Sums of squares for the gap of a 6-state chain with a matrix-product ground state

On an infinite chain with the states |0⟩, |1⟩, |2⟩, |3⟩, |4⟩, |5⟩, Ω has amplitudes ⋯A(s₁)A(s₂)⋯, where
A(0) = [[0,0,0], [0,0,1], [−1,0,0]]
A(1) = [[0,0,1], [0,0,0], [0,0,0]]
A(2) = [[0,0,0], [1,0,0], [0,0,0]]
A(3) = [[1,0,0], [0,1,0], [0,0,0]]
A(4) = [[0,0,1], [0,0,0], [0,−1,0]]
A(5) = [[1,0,0], [0,1,0], [0,0,−1]]
In H = Σhᵢ, each h projects 2 adjacent sites on the kernel of their density matrix in Ω. Bound the bulk gap Δ.

All bounds are rounded outwards (lower ones down, upper ones up). The percentage width comes from the printed bounds, as does the percentage after “at least”, which is rounded down.

The entries of A(s₁)A(s₂) give the 2-site states that occur in Ω:
(1,1): −|10⟩ + |33⟩ + |35⟩ − |40⟩ + |53⟩ + |55⟩
(1,2): −|14⟩ − |44⟩
(1,3): −|15⟩ + |31⟩ + |34⟩ − |45⟩ + |51⟩ + |54⟩
(2,1): −|00⟩ + |23⟩ + |25⟩ + |32⟩ + |52⟩
(2,2): −|04⟩ + |33⟩ + |35⟩ + |53⟩ + |55⟩
(2,3): −|05⟩ + |21⟩ + |24⟩ + |30⟩ + |50⟩
(3,1): −|03⟩ − |05⟩ − |42⟩ + |50⟩
(3,2): −|43⟩ − |45⟩ + |54⟩
(3,3): −|01⟩ − |04⟩ − |40⟩ + |55⟩
They span 9 of 36 dimensions. Products of length 2 span all 3×3 matrices and 3 sites have exactly 9 zero-energy states. So on any longer stretch those differ only by their end indices, and Ω is the infinite chain's only one. The range of h, split into the parts P that it does not mix, is the orthogonal complement, spanned by these orthogonal vectors (squared norms in brackets):
P₁: φ₁ = |02⟩ (1); φ₂ = |11⟩ (1); φ₃ = |12⟩ (1); φ₄ = |13⟩ (1); φ₅ = |20⟩ (1); φ₆ = |22⟩ (1); φ₇ = |41⟩ (1)
P₂: φ₈ = |00⟩ + |23⟩ (2); φ₉ = |25⟩ − |32⟩ (2); φ₁₀ = |00⟩ − |23⟩ + |25⟩ + |32⟩ (4); φ₁₁ = |00⟩ − |23⟩ − |25⟩ − |32⟩ + 4|52⟩ (20)
P₃: φ₁₂ = |33⟩ − |35⟩ (2); φ₁₃ = |01⟩ + |10⟩ − |40⟩ (3); φ₁₄ = |01⟩ − |04⟩ − |10⟩ − |53⟩ (4); φ₁₅ = |01⟩ + |04⟩ − |33⟩ − |35⟩ + |40⟩ + 3|55⟩ (14); φ₁₆ = 5|01⟩ − 9|04⟩ − 7|10⟩ − 12|33⟩ − 12|35⟩ − 2|40⟩ + 21|53⟩ − 6|55⟩ (924)
P₄: φ₁₇ = |03⟩ − |42⟩ (2); φ₁₈ = |05⟩ + |50⟩ (2); φ₁₉ = |21⟩ − |24⟩ (2); φ₂₀ = |03⟩ − |05⟩ − |21⟩ − |24⟩ + |42⟩ + |50⟩ (6); φ₂₁ = |03⟩ − |05⟩ + 2|21⟩ + 2|24⟩ − 6|30⟩ + |42⟩ + |50⟩ (48)
P₅: φ₂₂ = |14⟩ − |44⟩ (2)
P₆: φ₂₃ = |15⟩ + |31⟩ (2); φ₂₄ = |34⟩ − |51⟩ (2); φ₂₅ = |45⟩ + |54⟩ (2); φ₂₆ = |15⟩ − |31⟩ + |34⟩ + |51⟩ (4); φ₂₇ = |15⟩ − |31⟩ − |34⟩ + 4|43⟩ − 2|45⟩ − |51⟩ + 2|54⟩ (28)

The transfer map E(X) = ΣA(s)XA(s)ᵀ is [[2,0,2], [1,2,1], [1,1,1]] on X₁₁,X₂₂,X₃₃, 2 on X₁₂ (likewise transposed) and [[−1,−1], [−1,−1]] on X₁₃,X₃₂ (likewise transposed). From (x + 2)²x³(x − 2)²(x² − 5x + 5) = 0 its top eigenvalue is λ = (5 + √5)/2, with left eigenvector L = diag(1, 0.6180, 1) and right R = diag(1, 1.118, 0.8090). The next in modulus is 2, so the correlation length is 1.69.

Upper bound. Superpose, with phases zˣ = e^(ikx), the states in which site x has B in place of A, where B(0) = 0, B(1) = 0, B(2) = 0, B(3) = e₂₁, B(4) = −e₃₁, B(5) = e₂₁ in matrix units eᵢⱼ. A term of H feels only the copies with B under it, and each φ with N ≠ 0 contributes (from unrounded λ, L and R, here and below):
φ | N = ⟨φ|BA + zAB⟩ | tr(N†LNR)/‖φ‖²
φ₇ | −e₃₃ | 0.80902
φ₁₄ | −e₂₁ | 0.15451
φ₁₅ | e₂₁ | 0.044145
φ₁₆ | −9e₂₁ | 0.054178
φ₂₂ | e₃₃ | 0.40451
φ₂₃ | e₂₃ | 0.25000
φ₂₅ | e₂₃ − e₃₁ | 0.75000
φ₂₆ | e₂₃ | 0.12500
φ₂₇ | −e₂₃ − 2e₃₁ | 0.16071
The sum 2.7521, over λ²tr(LR) = 32.725, is the energy per site: 0.08410 at k = 0. Copies 0,1,2,3 sites apart overlap by 0.247, 0.137, 0.0755, 0.0418, and the Fourier sum of all overlaps is the squared norm per site, 0.8584. So Δ ≤ 0.0980. The single mode Σₓe^(ikx)(Oₓ − ⟨O⟩)Ω with O = |3⟩⟨2| and k = 0 gives 0.431. Optimizing B on 1, 2 sites (45, 270 parameters, 0.2 s) gives Δ ≤ 0.0958, 0.0770 at k = 0.

Lower bounds. Let εₘ be the least nonzero level of m consecutive terms with open ends. Terms more than 1 apart commute, so their products are ≥ 0, and ‖h‖ ≤ 1. Squaring the block and adding its translates, as Knabe did, then gives Δ ≥ (mεₘ − 1)/(m − 1), which no length below makes positive. More flexibly, a semidefinite program makes Σᵢⱼhᵢhⱼ/(m − |i − j|) − γΣhᵢ/m + Y⊗1 − 1⊗Y ≥ 0 on the block, where Y acts on the excited states of m − 1 terms, within each class of strings that they connect. Over all translates Y cancels and only distant products are missing, so H² ≥ γH and Δ ≥ γ.
m | largest matrix | εₘ ≥ | unknowns in Y | γ | seconds
2 | 42 | 0.1353 | 63 | fails (≈ −0.37) | 0.1
3 | 232 | 0.1296 | 3065 | 0.0315 | 15

What mattered at m = 3. Each version of that inequality is limited by a worst block state (uncertified), whose products at distance 0, 1, … add up to about the best γ, in units of its energy. With Y = 0 it has 21, 53, 26% of its energy on successive terms, whereas Y forces equal shares.
version | % of its energy in the leading parts of h | products by distance | γ
Y = 0 | P₆: 41, P₃: 31, P₄: 17, P₁: 8, the rest: 3 | 1.000, −1.323, 0.065 | none
no products beyond distance 1 | P₆: 36, P₁: 27, P₃: 23, P₅: 13, the rest: 1 | 1.000, −1.211 | none
full | P₆: 49, P₁: 18, P₃: 17, P₅: 9, the rest: 7 | 1.0000, −1.0441, 0.0757 | 0.0315
The best trial state puts 22, ≈0, 15, 3, 10, 50% of its energy in P₁, P₂, P₃, P₄, P₅, P₆.

So 0.0315 ≤ Δ ≤ 0.0770, a width of 59% of the upper bound. The level ε₃ exceeds Δ by at least 68%. A ring of 5 sites has gap 0.0971 (uncertified), but these bounds are for the infinite chain.